Is there a gap in a qutrit chain with the moves 01 ↔ 10 and 02 ↔ 11?

Each site of an infinite chain has the states |0⟩, |1⟩, |2⟩, and H = Σhᵢ, where hᵢ acts on 2 consecutive sites as P₁ + P₂ + 2P₃, with orthogonal projectors on
P₁: 3|01⟩ − |10⟩
P₂: 2|02⟩ + 3|11⟩
P₃: the span of |12⟩, |20⟩
Bound Δ, the infimum of the positive spectrum over all finite defects and domain walls between zero-energy states.

All bounds are rounded outwards (lower ones down, upper ones up). The percentage width comes from the printed bounds.

The moves conserve the count N(1) + 2N(2). Up to period 3, the repeating patterns on which no term acts are 0 and 2.

Upper bounds. H maps a finite defect in such patterns only to other shapes and positions of it, and any positive level among these is at least Δ (z is the Bloch phase per step, tried at ±1). A search of hundreds of defects for low levels gave these examples:
- …000 1 000… only hops, in steps of 1. On it 10H = 10 − 3z − 3z⁻¹. At z = 1 this is 2/5.
- …222 01 222…, …222 10 222…, …222 111 222… and …222 021 222… form a closed class, which stays in place. On it 130H = [[637,−39,0,0], [−39,53,60,0], [0,60,440,60], [0,0,60,560]]. Here the lowest level is at most 0.3174, a root of 845x⁴ − 10985x³ + 48072x² − 75178x + 19360.
- …222 001 222… belongs to a closed class of 21 shapes, which stays in place. Here the lowest level is at most 0.3126.
- …222 1 000… reaches more than 1000 shapes. Keeping 3, 10, 40, 200, 1000 of them, always adding the narrowest neighbour (widths up to 3, 10, 40, 200, 1000), and minimizing ⟨H²⟩/⟨H⟩, which ignores zero modes, gives Δ ≤ 0.06912, 0.0689656, 0.0689656, 0.0689656, 0.0689656.

On 3 sites, h₁+h₂ splits the strings on which it acts into connected classes:
001 010 100: [[9,−3,0], [−3,10,−3], [0,−3,1]]/10, eigenvalues 0, 7/10, 13/10
002 011 020 101 110: [[40,60,0,0,0], [60,207,0,−39,0], [0,0,300,0,60], [0,−39,0,130,−39], [0,0,60,−39,103]]/130, eigenvalues 0.146, 0.486, 1.08, 1.85, …
012 021 102 111: [[377,0,−39,0], [0,40,0,60], [−39,0,53,60], [0,60,60,180]]/130, characteristic polynomial 845x⁴ − 4225x³ + 5653x² − 1580x + 36, eigenvalues 0.0250, 0.343, 1.69, 2.94
022 112: [[4,6], [6,35]]/13, characteristic polynomial 13x² − 39x + 8, eigenvalues (39 − √1105)/26, (39 + √1105)/26
120: 4
121 (and 4 more with this spectrum): 2
201 210: [[29,−3], [−3,1]]/10, characteristic polynomial 5x² − 15x + 1, eigenvalues (15 − √205)/10, (15 + √205)/10
202 211: [[30,6], [6,9]]/13, characteristic polynomial 13x² − 39x + 18, eigenvalues (39 − 3√65)/26, (39 + 3√65)/26

Lower bounds. Let εₘ be the least nonzero level of m consecutive terms with open ends. Terms more than 1 apart commute, so their products are ≥ 0, and ‖h‖ ≤ 2. Squaring the block and adding its translates, as Knabe did, then gives Δ ≥ (mεₘ − 2)/(m − 1), which no length below makes positive. More flexibly, a semidefinite program makes Σᵢⱼhᵢhⱼ/(m − |i − j|) − γΣhᵢ/m + Y⊗1 − 1⊗Y ≥ 0 on the block, where Y acts on the excited states of m − 1 terms, within each class of strings that they connect. Over all translates Y cancels and only distant products are missing, so H² ≥ γH and Δ ≥ γ.
m | largest matrix | εₘ ≥ | in the class of | unknowns in Y | γ | seconds
2 | 5 | 0.0249 | 012 | 4 | fails (≈ −0.78) | 0.03
3 | 12 | 0.0682 | 2201 | 43 | 0.00395 | 0.2
4 | 30 | 0.0682 | 22201 | 251 | 0.068954 | 0.5
5 | 76 | 0.0682 | 222201 | 1551 | 0.0689653 | 3
6 | 196 | 0.0682 | 2222201 | – | not run | 0.4

What mattered at m = 5. Each version of that inequality is limited by a worst block state (uncertified), whose products at distance 0, 1, … add up to about the best γ, in units of its energy. With Y = 0 it has ≈0, ≈0, ≈0, 36, 64% of its energy on successive terms, whereas Y forces equal shares.
version | % of its energy in the leading parts of h | products by distance | γ
Y = 0 | P₁: 64, P₃: 36 | 1.357, −1.607, ≈0, ≈0, ≈0 | none
no products beyond distance 1 | P₂: 59, P₃: 22, P₁: 19 | 1.218, −1.434 | none
full | P₁: 69, P₃: 31 | 1.3103, −1.2709, 0.0292, 0.0003, ≈0 | 0.0689653

So 0.0689653 ≤ Δ ≤ 0.0689656, a width of under 0.001% of the upper bound.